Density-matrix conditions for a seven-site cluster with 13 bonds in the attractive Hubbard model

The seven sites have one orbital each, and the 13 bonds are 1–2–…–7, 1–5, 1–7, 2–5, 2–7, 3–6, 4–7 and 5–7. The Hamiltonian is H = −t Σ hᵢⱼ + U Σ nᵢ↑nᵢ↓, where hᵢⱼ = Σσ (c†ᵢσ cⱼσ + h.c.) hops along a bond. Here t = 1 and U = −4, so energies are in units of t.

We bound E₀, the lowest energy of this finite lattice model with five electrons and any spin, by minimizing ⟨H⟩ under conditions that every two-electron density matrix obeys. The dual solutions are verified in interval arithmetic.

Bounds are rounded outwards (lower ones down, upper ones up). Gaps, gains and their percentages come from the printed numbers.

The one-electron levels are −3.890, −0.899, −0.172, 0, 1, 1.210 and 2.751, so five free electrons leave an open shell, with one in the orbital at −0.172. The best determinant found gives E₀ ≤ −14.047 and a Lanczos vector of spin 1/2 over 735 determinants gives E₀ ≤ −14.678, a correlation energy of 0.631.

Averaged over spin rotations and the four permutations of the sites that preserve H, the one- and two-electron density matrices have 287 distinct entries, which fix ⟨H⟩ and are tied by ⟨Σnᵢ⟩ = 5 and ⟨c†c(Σnᵢ − 5)⟩ = 0. Condition D asks for ⟨A†A⟩ ≥ 0 for every combination A of products cc, which gives blocks of 28 singlet and 21 triplet pairs. Alone, it lets all 10 electron pairs take the ground state of two electrons with the one-body terms divided by 4. That energy is at least −4.3176 for a singlet and −1.1973 for a triplet, so E₀ ≥ 10×(−4.3176) = −43.1760. This puts 2.61 electrons in one orbital.

Q does the same for c†c†, and G for c†c less a constant, with 49 charge and 49 spin operators. T1 and T2 ask for ⟨A†A + AA†⟩ ≥ 0 with A made of ccc or of c†cc, in which three-electron terms cancel; T2 has 343 spin-½ and 147 spin-3/2 operators. Symmetry splits the blocks further.

conditions | largest block | seconds | E₀ ≥ | gap/correlation energy
DQ | 17 | 0.1 | −41.967 | 4325%
DG | 27 | 0.2 | −15.772 | 173%
DQG | 27 | 0.2 | −15.747 | 169%
DQG + T1 | 50 | 0.4 | −15.658 | 155%
DQG + T2 terms within a bond | 44 | 0.3 | −15.746 | 169%
DQG + T2 terms on any two sites | 71 | 0.3 | −15.698 | 162%
DQG + T1 + T2 | 155 | 2.5 | −15.518 | 133%
DQG at Sᶻ = ½, without the spin average | 53 | 1.0 | −14.903 | 36%

The optima found violate the missing conditions by these lowest eigenvalues, for A with a unit vector of coefficients over distinct products of spin orbitals.

optimum | Q (singlet, triplet) | G (charge, spin) | T1 (spin ½, 3/2) | T2 (spin ½, 3/2)
D | −0.80, −0.80 | −2.3, −3.9 | −1.1, −1.1 | −3.9, −3.9
DQ | imposed | −1.4, −1.8 | −0.39, −0.38 | −1.8, −1.8
DG | −0.043, ≥ 0 | imposed | −0.069, −0.073 | −0.071, −0.022
DQG | imposed | imposed | −0.071, −0.075 | −0.037, −0.023
DQG + T1 | imposed | imposed | imposed | −0.036, −0.025

A most violated T2 operator at the DQG optimum has 0.4%, 37.4% and 62.2% of its weight on one, two and three sites. Of the 0.229 that T1 and T2 gain together, T1 alone brings 39% and T2 within bonds 0.4%. Taking one block out of DQG lowers its unrounded bound by 25.814 for G's spin block, 0.057 for G's charge block, 0.032 for D's singlets, 0.025 for Q's singlets and 0.012 for D's triplets, and by under 0.001 for Q's triplets. Some of the uncertified optimal moments compare with the symmetry-averaged trial state's as follows.

moment | DQ | DQG | all five | trial state
⟨n₁⟩ | 0.709 | 0.716 | 0.740 | 0.821
⟨n₂⟩ | 0.705 | 0.617 | 0.668 | 0.653
⟨n₃⟩ | 0.687 | 1.130 | 1.059 | 1.548
⟨n₄⟩ | 0.735 | 0.718 | 0.671 | 0.419
⟨n₅⟩ | 0.714 | 0.550 | 0.595 | 0.570
⟨n₁↑n₁↓⟩ | 1.382 | 0.252 | 0.273 | 0.246
⟨n₂↑n₂↓⟩ | 1.366 | 0.214 | 0.241 | 0.150
⟨n₃↑n₃↓⟩ | 1.350 | 0.491 | 0.457 | 0.642
⟨n₄↑n₄↓⟩ | 1.440 | 0.293 | 0.267 | 0.093
⟨n₅↑n₅↓⟩ | 1.369 | 0.159 | 0.179 | 0.129
⟨h₁₂⟩ | 0.255 | 0.871 | 0.781 | 1.087
⟨h₁₅⟩ | 0.264 | 0.760 | 0.712 | 0.738
⟨h₂₃⟩ | 0.203 | 0.429 | 0.457 | 0.566
⟨h₂₅⟩ | 0.261 | 0.594 | 0.579 | 0.526
⟨h₃₄⟩ | 0.171 | 0.703 | 0.678 | 0.730
⟨S₁·S₂⟩ | −0.015 | −0.052 | −0.046 | −0.060
⟨S₁·S₅⟩ | −0.017 | −0.041 | −0.040 | −0.034
⟨S₂·S₃⟩ | −0.013 | −0.015 | −0.018 | −0.018
⟨S₂·S₅⟩ | −0.017 | −0.028 | −0.029 | −0.016
natural occupation 2 | 0.813 | 1.529 | 1.406 | 1.866
natural occupation 3 | 0.764 | 0.738 | 0.729 | 0.950
natural occupation 4 | 0.730 | 0.566 | 0.513 | 0.093

As U varies, the first three rungs give these lower bounds.

U | best determinant | trial spin | E₀ ≤ | DQ | DG | DQG | last gap/correlation energy
−4 | −14.047 | 1/2 | −14.678 | −41.967 | −15.772 | −15.747 | 169%
1 | −8.869 | 1/2 | −8.949 | −9.115 | −8.987 | −8.980 | 39%
2 | −8.090 | 1/2 | −8.346 | −8.801 | −8.470 | −8.457 | 43%
4 | −7.084 | 1/2 | −7.547 | −8.504 | −7.888 | −7.867 | 69%
8 | −5.670 | 1/2 | −6.716 | −8.274 | −7.387 | −7.347 | 60%
16 | −4.525 | 1/2 | −6.043 | −8.123 | −7.023 | −6.964 | 61%